Which occupied and virtual blocks of T1 and T2 matter: 6 electrons in 6 orbitals of the cation OC=[SiH+]

The cation CH₃OSi⁺ (SMILES OC=[SiH+]). Bond lengths in Å: O–C 1.30; Si–H6 1.46. We keep 6 electrons in 6 localized RHF/6-31G* orbitals, and freeze the other 24. Filled in the mean field: 1 = π(O–C), 2 = σ(Si–H6), 3 = sp(Si). Empty: 4 = p(Si), 5 = π*(O–C), 6 = σ*(Si–H6).

H = Σ h_pq E_pq + ½ Σ (pq|rs)(E_pq E_rs − δ_qr E_ps), where E_pq = a_p†a_q + b_p†b_q, and a and b annihilate up and down electrons. Our bounds are for this finite model, defined by these rounded integrals, with h_pq = h_qp, (pq|rs) = (qp|rs) = (rs|pq) and all others zero. Repulsion integrals under 8 were replaced by their mean field. All energies are in millihartree.
h11 = −2236, h22 = −2251, h33 = −2043, h44 = −1830, h55 = −1790, h66 = −1613, h12 = 9, h13 = −35, h15 = −31, h16 = −1, h23 = −111, h25 = −16, h26 = −39, h34 = 15, h35 = 23, h36 = −56, h45 = 12, h46 = 3, h56 = −75
(11|11) = 677, (11|22) = 163, (11|33) = 202, (11|44) = 184, (11|55) = 430, (11|66) = 172, (22|22) = 574, (22|33) = 287, (22|44) = 326, (22|55) = 216, (22|66) = 506, (33|33) = 430, (33|44) = 357, (33|55) = 280, (33|66) = 310, (44|44) = 379, (44|55) = 244, (44|66) = 327, (55|55) = 527, (55|66) = 228, (66|66) = 492
(15|15) = 92, (23|23) = 13, (24|24) = 21, (25|25) = 11, (26|26) = 121, (34|34) = 61, (35|35) = 47, (36|36) = 29, (46|46) = 24
(11|12) = −9, (11|13) = −13, (11|15) = 125, (11|16) = 19, (11|23) = −14, (11|25) = 27, (11|26) = 17, (11|34) = −8, (11|35) = −64, (11|36) = −11, (22|12) = 19, (22|15) = −23, (22|16) = −13, (22|23) = 34, (22|25) = −39, (22|26) = −80, (22|35) = 16, (22|36) = 45, (22|56) = 19, (33|15) = −29, (33|26) = 51, (33|35) = 54, (33|36) = −13, (33|56) = −10, (44|15) = −23, (44|23) = 17, (44|26) = 43, (44|35) = 35, (44|36) = 18, (55|12) = −16, (55|13) = 21, (55|15) = −43, (55|16) = 11, (55|23) = −19, (55|25) = 41, (55|26) = 26, (55|35) = −78, (55|36) = −12, (55|56) = −12, (66|12) = 15, (66|15) = −23, (66|16) = −13, (66|23) = 23, (66|25) = −30, (66|26) = −81, (66|35) = 23, (66|36) = 31, (66|56) = 16
(12|26) = −8, (13|15) = −19, (13|35) = −10, (15|35) = 9, (23|36) = 17, (24|34) = 18, (24|46) = 20, (25|26) = 15, (25|35) = −14, (26|56) = −14, (34|45) = 16, (34|46) = 22

We want the energy E of the lowest singlet to within 0.1, using only some blocks of the three-index conditions. A block takes each factor from one class of the mean field's orbitals: occupied (o), {1,2,3}; virtual (v), {4,5,6}. The variational 2-RDM (two-electron reduced density matrix) lower bound, or bootstrap, is a semidefinite program. Its unknowns are the one- and two-body moments (expectation values), and it minimizes ⟨H⟩ under conditions that the true state meets. The moments that it finds, the minimizer, need not be those of any state. They can be taken real, and averaged over spin rotations. We start with the sum rules ⟨N⟩ = 6, ⟨E_pq N⟩ = 6⟨E_pq⟩ and ⟨S²⟩ = 0, and with ⟨O†O⟩ ≥ 0 for every O that removes two electrons (the P condition), adds two (Q) or moves one (G). At each step we try further conditions, shortlist them, and from that list keep the cheapest that meets the target, or else the cheapest that gains at least nine tenths as much as the best. A new block can be a matrix of its own, or share one with other blocks, which adds the entries between them. If it joins the last matrix that we kept, we count only the rise in cost.

For orbital 1, say, α1 = a1†a1, β1 = b1†b1, α1′ = 1 − α1, n1 = E11, m1 = 2 − n1, S1 is its spin, and z1 and d1 project on zero and double occupation. A configuration lists the number of electrons in each orbital. The upper bound comes from a trial state, here the lowest singlet eigenvector, at −8830.199. Its main configurations, with their weights rounded down, are 222000 95.7%, 220200 1.6%, 202002 0.89%, 022020 0.74%, 220020 0.24%, 122010 0.15%. Numbers are computed in floating point unless they are called proved. Proved bounds are rounded outwards. Unproved energies and gains can be off by 1 in their last digit, as we round them so that they add up. Working uses the printed numbers, an expectation value given without working uses the unrounded moments, and a 0 may be a small number rounded.

Step 1. P, Q and G give −8834.421, which leaves a gap of 4.222. We show a few of the moments, rounded, in units of 10⁻⁴. We mostly pick ones that differ a lot from the trial state's, or that a test below depends on.
moment | meaning | trial state | minimizer
m2m3 | holes in σ(Si–H6) times holes in sp(Si) | 27 | 230
m2n4 | holes in σ(Si–H6) times electrons in p(Si) | 25 | 296
n4n5 | electrons in p(Si) times electrons in π*(O–C) | 9 | 247
E32 | an electron from σ(Si–H6) to sp(Si) | 33 | 90
E53 | an electron from sp(Si) to π*(O–C) | −133 | −272
E62² | a pair from σ(Si–H6) to σ*(Si–H6) | −1908 | −2126
E32n5 | an electron from σ(Si–H6) to sp(Si), times electrons in π*(O–C) | 65 | 134
Against the trial state, the minimizer changes the terms of H that move no electrons by +9.79. Among the others, it saves most on moving a pair from σ(Si–H6) to σ*(Si–H6) (−2.65), then an electron from sp(Si) to π*(O–C) (−1.78), then an electron from σ(Si–H6) to sp(Si) (−1.48).
With K = n4 + n5 + n6 electrons excited, ⟨K(K − 1)⟩/⟨K⟩ would be 1 for double excitations alone. It is 1.02 in the trial state and 1.89 in the minimizer, whose excitations come in larger bunches.

To find the numbered tests, we scan thousands of simple three-index inequalities at the minimizer, and pick a few that it breaks, favouring short ones with a large estimated gain.

Erdahl's T2 condition is ⟨O†O + OO†⟩ ≥ 0 for any sum O of products of a creator followed by two annihilators. The three-body terms cancel.
(1) This tests the amplitude for moving a pair from σ(Si–H6) to sp(Si) with the T2 operators u = b3†a2a6, v = b3†a3a6 and w = b2†a3a6, writing (u,v) for ⟨u†v + vu†⟩.
(u,u) = ⟨α2β3′α6 + α2′β3α6′⟩ = ⟨½ m2 − ¼ m2m3 − ¼ m2n6 + ¼ m3n6 + ⅓ S2·S3 + ⅓ S2·S6 + ⅓ S3·S6⟩ = ½(298) − ¼(230) − ¼(517) + ¼(175) + ⅓(−4) + ⅓(0) + ⅓(−5) = 3
(v,v) = ⟨α3β3′α6 + α3′β3α6′⟩ = ⟨½ m3 − z3 + ⅔ S3·S6⟩ = ½(549) − 241 + ⅔(−5) ≈ 30
(w,w) = ⟨β2′α3α6 + β2α3′α6′⟩ = ⟨½ m3 − ¼ m2m3 + ¼ m2n6 − ¼ m3n6 + ⅓ S2·S3 + ⅓ S2·S6 + ⅓ S3·S6⟩ = ½(549) − ¼(230) + ¼(517) − ¼(175) + ⅓(−4) + ⅓(0) + ⅓(−5) = 299.5
(u,v) = ⟨−a3†a2 + a3†a2β3′ + a3†a2α6⟩ = ⟨−½ E32 + ½ m3E32 + ⅙ E32n6 − ⅙ E62E36⟩ = −½(90) + ½(7) + ⅙(33) − ⅙(−24) = −32
(u,w) = ⟨−a3†b3†b2a2⟩ = ⟨−½ E32²⟩ = −½(161) = −80.5
(v,w) = ⟨b3†b2α3′ − b3†b2α6⟩ = ⟨½ m3E32 − ⅓ E32n6 − ⅙ E62E36⟩ = ½(7) − ⅓(33) − ⅙(−24) = −3.5
For O = 3u + 2v + w, (O,O) = 9(3) + 4(30) + 299.5 + 12(−32) + 6(−80.5) + 4(−3.5) = −434.5, which is impossible. The trial state gives 108.

T2′ extends T2 by letting each of its two squares add its own single annihilators, on any of the same orbitals, to O.
(2) This tests the amplitude for moving an electron from σ(Si–H6) to sp(Si) with the T2′ operators u = E32a6, v = n5a6 and w = m1a6.
(u,u) = ⟨m2 − ½ m2m3 − ½ m2n6 + ½ m3n6 − 2 S2·S3⟩ = 298 − ½(230) − ½(517) + ½(175) − 2(−4) = 20
(v,v) = ⟨n5 + 2 d5⟩ = 360 + 2(154) = 668
(w,w) = ⟨m1 + 2 z1⟩ = 251 + 2(90) = 431
(u,v) = ⟨E32n5⟩ = 134
(u,w) = ⟨E32m1⟩ = 7
(v,w) = ⟨m1n5⟩ = 455
For O = 2u − v + w, (O,O) = 4(20) + 668 + 431 − 4(134) + 4(7) − 2(455) = −239, which is impossible. The trial state gives 158.

T1 is like T2, but for products of three annihilators.
A condition's cost is its number of Lagrange multipliers: one for an equation or inequality, and r(r + 1)/2 for each spin block with r rows, which makes 2034 for P, Q and G. Its least eigenvalue is that of its matrix at the current minimizer, in the moments' units, with a row for each distinct product of operators. Its gain is the rise in the bound when we add it and solve again.
condition | cost | least eigenvalue | gain
T1 on ooo | 37 | 9564 | 0.000
T1 on oov | 423 | −24 | 0.646
T1 on ovv | 423 | −32 | 0.808
T1 on vvv | 37 | 9568 | 0.000
T2 on o†oo | 423 | −20 | 0.243
T2 on o†ov | 1863 | −40 | 0.858
T2 on o†vv | 423 | 9550 | 0.000
T2 on v†oo | 423 | 9554 | 0.000
T2 on v†ov | 1863 | −25 | 0.197
T2 on v†vv | 423 | −12 | 0.023
We keep T1 on ovv, and the gap falls to 3.414.

Step 2.
moment | meaning | trial state | minimizer
m1m3 | holes in π(O–C) times holes in sp(Si) | 12 | 234
m2n4 | holes in σ(Si–H6) times electrons in p(Si) | 25 | 321
m3n4 | holes in sp(Si) times electrons in p(Si) | 698 | 845
n4n6 | electrons in p(Si) times electrons in σ*(Si–H6) | 9 | 304
E62² | a pair from σ(Si–H6) to σ*(Si–H6) | −1908 | −2100
⟨K(K − 1)⟩/⟨K⟩ is 2.01, against 1.02 in the trial state.

(3) This tests the amplitude for moving a pair from sp(Si) to π*(O–C) with the T2 operators u = b3†a1a5, v = b5†a1a5 and w = b5†a1a3.
(u,u) = ⟨α1β3′α5 + α1′β3α5′⟩ = ⟨½ m1 − ¼ m1m3 − ¼ m1n5 + ¼ m3n5 + ⅓ S1·S3 + ⅓ S1·S5 + ⅓ S3·S5⟩ = 33
(v,v) = ⟨α1α5β5′ + α1′α5′β5⟩ = ⟨½ n5 − d5 + ⅔ S1·S5⟩ = 18
(w,w) = ⟨α1α3β5′ + α1′α3′β5⟩ = ⟨1 − ½ m1 − ½ m3 − ½ n5 + ¼ m1m3 + ¼ m1n5 + ¼ m3n5 + ⅓ S1·S3 + ⅓ S1·S5 + ⅓ S3·S5⟩ = 9689
(u,v) = ⟨b5†b3α1′ − b5†b3α5⟩ = ⟨−½ E53n5 + ⅓ E53m1 − ⅙ E51E13⟩ = −39
(u,w) = ⟨−a5†b5†b3a3⟩ = ⟨−½ E53²⟩ = 606
(v,w) = ⟨a5†a3 − a5†a3α1′ − a5†a3β5⟩ = ⟨½ E53 − ½ E53n5 − ⅙ E53m1 − ⅙ E51E13⟩ = −120
For O = 19u + 15v − w, (O,O) = 361(33) + 225(18) + 9689 + 570(−39) − 38(606) − 30(−120) = −16006, which is impossible. The trial state gives 2867.

(4) This tests the amplitude for moving a pair from sp(Si) to π*(O–C) with the T1 operators u = a3b3a4, v = a3a4b5 and w = a4a5b5.
(u,u) = ⟨α3β3α4 + α3′β3′α4′⟩ = ⟨½ n4 + z3 − ½ m3n4⟩ = 30
(v,v) = ⟨α3α4β5 + α3′α4′β5′⟩ = ⟨½ m3 − ¼ m3n4 − ¼ m3n5 + ¼ n4n5 + ⅓ S3·S4 − ⅓ S3·S5 − ⅓ S4·S5⟩ = 10
(w,w) = ⟨α4α5β5 + α4′α5′β5′⟩ = ⟨1 − ½ n4 − n5 + d5 + ½ n4n5⟩ = 9678
(u,v) = ⟨b5†b3α3′ − b5†b3α4⟩ = ⟨½ E53m3 − ⅓ E53n4 − ⅙ E43E54⟩ = 34
(u,w) = ⟨a5†b5†b3a3⟩ = ⟨½ E53²⟩ = −606
(v,w) = ⟨a5†a3 − a5†a3α4 − a5†a3β5⟩ = ⟨½ E53 − ½ E53n5 − ⅙ E53n4 + ⅙ E43E54⟩ = −121
For O = 20u − 16v + w, (O,O) = 400(30) + 256(10) + 9678 − 640(34) + 40(−606) − 32(−121) = −17890, which is impossible. The trial state gives 4846.

From here on we list a block on its own only if its least eigenvalue is negative, and among the six lowest for single blocks. We try only a few shared matrices: up to five that add a block to the last matrix that we kept and, from step 3, up to two that pair new blocks of the other type, T1 or T2. Where there are more to choose from, we compare their least eigenvalues, and favour low ones. We solve with 12 conditions, and list 7.
condition | cost | least eigenvalue | gain
T1 on oov | 423 | −14 | 0.144
T2 on o†oo | 423 | −5.0 | 0.009
T2 on o†ov | 1863 | −15 | 0.224
T2 on v†ov | 1863 | −3.3 | 0.015
T1 on ovv and ooo in one matrix | 262 | −19 | 0.451
T1 on ovv and oov in one matrix | 1233 | −48 | 1.724
T1 on ovv and vvv in one matrix | 262 | −4.4 | 0.126
The last addition has cut the gain of T2 on o†oo from 0.243 to 0.009. We keep T1 on ovv and oov in one matrix, and the gap falls to 1.690.

Step 3.
moment | meaning | trial state | minimizer
m2m3 | holes in σ(Si–H6) times holes in sp(Si) | 27 | 350
m3n6 | holes in sp(Si) times electrons in σ*(Si–H6) | 33 | 337
n4n6 | electrons in p(Si) times electrons in σ*(Si–H6) | 9 | 314
E42² | a pair from σ(Si–H6) to p(Si) | −331 | −107
E62² | a pair from σ(Si–H6) to σ*(Si–H6) | −1908 | −2029
⟨K(K − 1)⟩/⟨K⟩ is 1.88, against 1.02 in the trial state.

(5) This tests the amplitude for moving a pair from σ(Si–H6) to σ*(Si–H6) with the T2′ operators u = n6a2, v = m3a2 and w = E26a6.
(u,u) = ⟨n6 + 2 d6⟩ = 238 + 2(110) = 458
(v,v) = ⟨m3 + 2 z3⟩ = 462 + 2(217) = 896
(w,w) = ⟨1 − ½ m2 − n6 + d6 + ½ m2n6⟩ = 10000 − ½(263) − 238 + 110 + ½(454) = 9967.5
(u,v) = ⟨m3n6⟩ = 337
(u,w) = ⟨−E62²⟩ = 2029
(v,w) = 0
For O = 5u − 2v − w, (O,O) = 25(458) + 4(896) + 9967.5 − 20(337) − 10(2029) + 4(0) = −2028.5, which is impossible. The trial state gives 3766.

(6) This tests the amplitude for moving a pair from sp(Si) to p(Si) with the T1 operators u = a3b3a6, v = a2b2a6 and w = a4b4a6.
(u,u) = ⟨α3β3α6 + α3′β3′α6′⟩ = ⟨½ n6 + z3 − ½ m3n6⟩ = ½(238) + 217 − ½(337) = 167.5
(v,v) = ⟨α2β2α6 + α2′β2′α6′⟩ = ⟨½ n6 + z2 − ½ m2n6⟩ = ½(238) + 121 − ½(454) = 13
(w,w) = ⟨α4β4α6 + α4′β4′α6′⟩ = ⟨1 − n4 − ½ n6 + d4 + ½ n4n6⟩ = 10000 − 400 − ½(238) + 186 + ½(314) = 9824
(u,v) = ⟨a3†b3†b2a2⟩ = ⟨½ E32²⟩ = ½(72) = 36
(u,w) = ⟨a4†b4†b3a3⟩ = ⟨½ E43²⟩ = ½(−2549) = −1274.5
(v,w) = ⟨a4†b4†b2a2⟩ = ⟨½ E42²⟩ = ½(−107) = −53.5
For O = 8u − 7v + w, (O,O) = 64(167.5) + 49(13) + 9824 − 112(36) + 16(−1274.5) − 14(−53.5) = −2494, which is impossible. The trial state gives 5321.

We solve with 12 conditions, and list 7.
condition | cost | least eigenvalue | gain
T2 on o†oo | 423 | −3.6 | 0.022
T2 on o†ov | 1863 | −5.8 | 0.062
T2 on v†ov | 1863 | −0.18 | 0.000
T1 on ovv, oov and ooo in one matrix | 487 | −49 | 0.555
T1 on ovv, oov and vvv in one matrix | 487 | −53 | 0.923
T2 on o†vv and v†ov in one matrix | 3987 | −67 | 0.375
T2 on o†ov and v†oo in one matrix | 3987 | −50 | 0.500
We keep T1 on ovv, oov and vvv in one matrix, and the gap falls to 0.767.

Step 4. The unit is now 10⁻⁵.
moment | meaning | trial state | minimizer
z2 | σ(Si–H6) empty | 1073 | 1199
m2n4 | holes in σ(Si–H6) times electrons in p(Si) | 254 | 1690
n4n6 | electrons in p(Si) times electrons in σ*(Si–H6) | 88 | 1376
E32 | an electron from σ(Si–H6) to sp(Si) | 326 | 605
E62² | a pair from σ(Si–H6) to σ*(Si–H6) | −19076 | −19692
Against the trial state, the minimizer changes the terms of H that move no electrons by +2.52. Among the others, it saves most on moving a pair from σ(Si–H6) to σ*(Si–H6) (−0.75), then an electron from σ(Si–H6) to sp(Si) (−0.52), then a pair from π(O–C) to π*(O–C) (−0.30).
⟨K(K − 1)⟩/⟨K⟩ is 1.41, against 1.02 in the trial state.

(7) This tests the amplitude for moving an electron from σ(Si–H6) to sp(Si) with the T2 operators u = b2†a2a3, v = b3†a2a3 and w = b3†a1a3.
(u,u) = ⟨α2β2′α3 + α2′β2α3′⟩ = ⟨½ m2 − z2 + ⅔ S2·S3⟩ = ½(2588) − 1199 + ⅔(−128) ≈ 9.7
(v,v) = ⟨α2α3β3′ + α2′α3′β3⟩ = ⟨½ m3 − z3 + ⅔ S2·S3⟩ = ½(4501) − 2107 + ⅔(−128) ≈ 58
(w,w) = ⟨α1α3β3′ + α1′α3′β3⟩ = ⟨½ m3 − z3 + ⅔ S1·S3⟩ = ½(4501) − 2107 + ⅔(−32) ≈ 122
(u,v) = ⟨−b3†b2 + b3†b2α2′ + b3†b2α3′⟩ = ⟨−½ E32 + ½ m3E32 + ½ E32m2⟩ = −½(605) + ½(167) + ½(333) = −52.5
(u,w) = ⟨−a2†b3†b2a1⟩ = ⟨⅙ E31m2 − ⅓ E32E21⟩ = ⅙(183) − ⅓(61) ≈ 10.2
(v,w) = ⟨−a2†a1α3′ + a2†a1β3′⟩ = ⟨⅙ E21m3 − ⅓ E23E31⟩ = ⅙(−48) − ⅓(−95) ≈ 23.7
For O = 5u + 3v − w, (O,O) = 25(9.7) + 9(58) + 122 + 30(−52.5) − 10(10.2) − 6(23.7) ≈ −933, which is impossible. The trial state gives 463.

We solve with 10 conditions, and list 5.
condition | cost | least eigenvalue | gain
T2 on o†oo | 423 | −35 | 0.030
T2 on o†ov | 1863 | −23 | 0.027
T1 on ovv, oov, vvv and ooo in one matrix | 552 | −79 | 0.200
T2 on o†vv and v†ov in one matrix | 3987 | −67 | 0.028
T2 on o†oo and o†ov in one matrix | 3987 | −55 | 0.117
We keep T1 on ovv, oov, vvv and ooo in one matrix, and the gap falls to 0.567.

Step 5.
moment | meaning | trial state | minimizer
z2 | σ(Si–H6) empty | 1073 | 1180
m2m3 | holes in σ(Si–H6) times holes in sp(Si) | 266 | 1610
n4n6 | electrons in p(Si) times electrons in σ*(Si–H6) | 88 | 1285
E32 | an electron from σ(Si–H6) to sp(Si) | 326 | 557
E62² | a pair from σ(Si–H6) to σ*(Si–H6) | −19076 | −19658
⟨K(K − 1)⟩/⟨K⟩ is 1.35, against 1.02 in the trial state.

(8) This tests the amplitude for moving an electron from σ(Si–H6) to sp(Si) with the T2 operators u = b2†a2a3, v = b3†a2a3 and w = b2†a3a6.
(u,u) = ⟨α2β2′α3 + α2′β2α3′⟩ = ⟨½ m2 − z2 + ⅔ S2·S3⟩ = 16
(v,v) = ⟨α2α3β3′ + α2′α3′β3⟩ = ⟨½ m3 − z3 + ⅔ S2·S3⟩ = 52
(w,w) = ⟨β2′α3α6 + β2α3′α6′⟩ = ⟨½ m3 − ¼ m2m3 + ¼ m2n6 − ¼ m3n6 + ⅓ S2·S3 + ⅓ S2·S6 + ⅓ S3·S6⟩ = 2457
(u,v) = ⟨−b3†b2 + b3†b2α2′ + b3†b2α3′⟩ = ⟨−½ E32 + ½ m3E32 + ½ E32m2⟩ = −41
(u,w) = ⟨−a6†a2β2′ + a6†a2α3′⟩ = ⟨−½ E62m2 + ⅙ E62m3 + ⅙ E63E32⟩ = 95
(v,w) = ⟨a6†b3†b2a2⟩ = ⟨½ E32E62⟩ = 98
For O = 13u + 9v − w, (O,O) = 169(16) + 81(52) + 2457 + 234(−41) − 26(95) − 18(98) = −4455, which is impossible. The trial state gives 3084.

We solve with 8 conditions, and list 4.
condition | cost | least eigenvalue | gain
T2 on o†oo | 423 | −15 | 0.007
T2 on o†ov | 1863 | −11 | 0.012
T2 on o†vv and v†ov in one matrix | 3987 | −46 | 0.014
T2 on o†oo and o†ov in one matrix | 3987 | −32 | 0.070
We keep T2 on o†oo and o†ov in one matrix, and the gap falls to 0.497.

Step 6. The unit is now 10⁻⁴.
moment | meaning | trial state | minimizer
m2m3 | holes in σ(Si–H6) times holes in sp(Si) | 27 | 154
m2n4 | holes in σ(Si–H6) times electrons in p(Si) | 25 | 147
n4n6 | electrons in p(Si) times electrons in σ*(Si–H6) | 9 | 120
E32 | an electron from σ(Si–H6) to sp(Si) | 33 | 51
E62² | a pair from σ(Si–H6) to σ*(Si–H6) | −1908 | −1963
⟨K(K − 1)⟩/⟨K⟩ is 1.32, against 1.02 in the trial state.

We solve with 8 conditions, and list 5.
condition | cost | least eigenvalue | gain
T2 on v†vv | 423 | −0.04 | 0.000
T2 on o†oo, o†ov and o†vv in one matrix | 2934 | −2.0 | 0.020
T2 on o†oo, o†ov and v†oo in one matrix | 2934 | −2.4 | 0.036
T2 on o†oo, o†ov and v†ov in one matrix | 7209 | −1.9 | 0.057
T2 on o†oo, o†ov and v†vv in one matrix | 2934 | −0.85 | 0.014
We keep T2 on o†oo, o†ov and v†ov in one matrix, and the gap falls to 0.440.

Step 7.
moment | meaning | trial state | minimizer
m2m3 | holes in σ(Si–H6) times holes in sp(Si) | 27 | 159
m2n4 | holes in σ(Si–H6) times electrons in p(Si) | 25 | 153
n4n6 | electrons in p(Si) times electrons in σ*(Si–H6) | 9 | 127
E32 | an electron from σ(Si–H6) to sp(Si) | 33 | 50
E62² | a pair from σ(Si–H6) to σ*(Si–H6) | −1908 | −1964
Against the trial state, the minimizer changes the terms of H that move no electrons by +1.35. Among the others, it saves most on moving a pair from σ(Si–H6) to σ*(Si–H6) (−0.68), then an electron from σ(Si–H6) to sp(Si) (−0.33).
⟨K(K − 1)⟩/⟨K⟩ is 1.33, against 1.02 in the trial state.

We solve with 6 conditions, and list 3.
condition | cost | least eigenvalue | gain
T2 on o†oo, o†ov, v†ov and o†vv in one matrix | 4635 | −23 | 0.289
T2 on o†oo, o†ov, v†ov and v†oo in one matrix | 4635 | −2.5 | 0.048
T2 on o†oo, o†ov, v†ov and v†vv in one matrix | 4635 | −1.1 | 0.028
We keep T2 on o†oo, o†ov, v†ov and o†vv in one matrix, and the gap falls to 0.151.

We stop here, at our limit of seven steps.

These seven additions cost 18526, and fall short of the target. Leaving out each matrix in turn would lose 0.120 and 0.416. For comparison, P, Q and G would leave 0.567 with all of T1 at a cost of 2695, or 0.031 with all of T2′ at a cost of 30201.

For the conditions that we kept, the Lagrange multipliers write H as a constant plus terms with nonnegative expectation values (a sum-of-squares certificate, too long to print). Rounding them and the trial state, checking in exact arithmetic and rounding the result outwards proves −8830.350 ≤ E ≤ −8830.198.
Evaluating the certificate in the trial state shows where the remaining gap is, rounded so as to add up: 0.023 in P, 0.010 in Q, 0.018 in G, 0.028 in T1 on ovv, oov, vvv and ooo in one matrix and 0.072 in T2 on o†oo, o†ov, v†ov and o†vv in one matrix.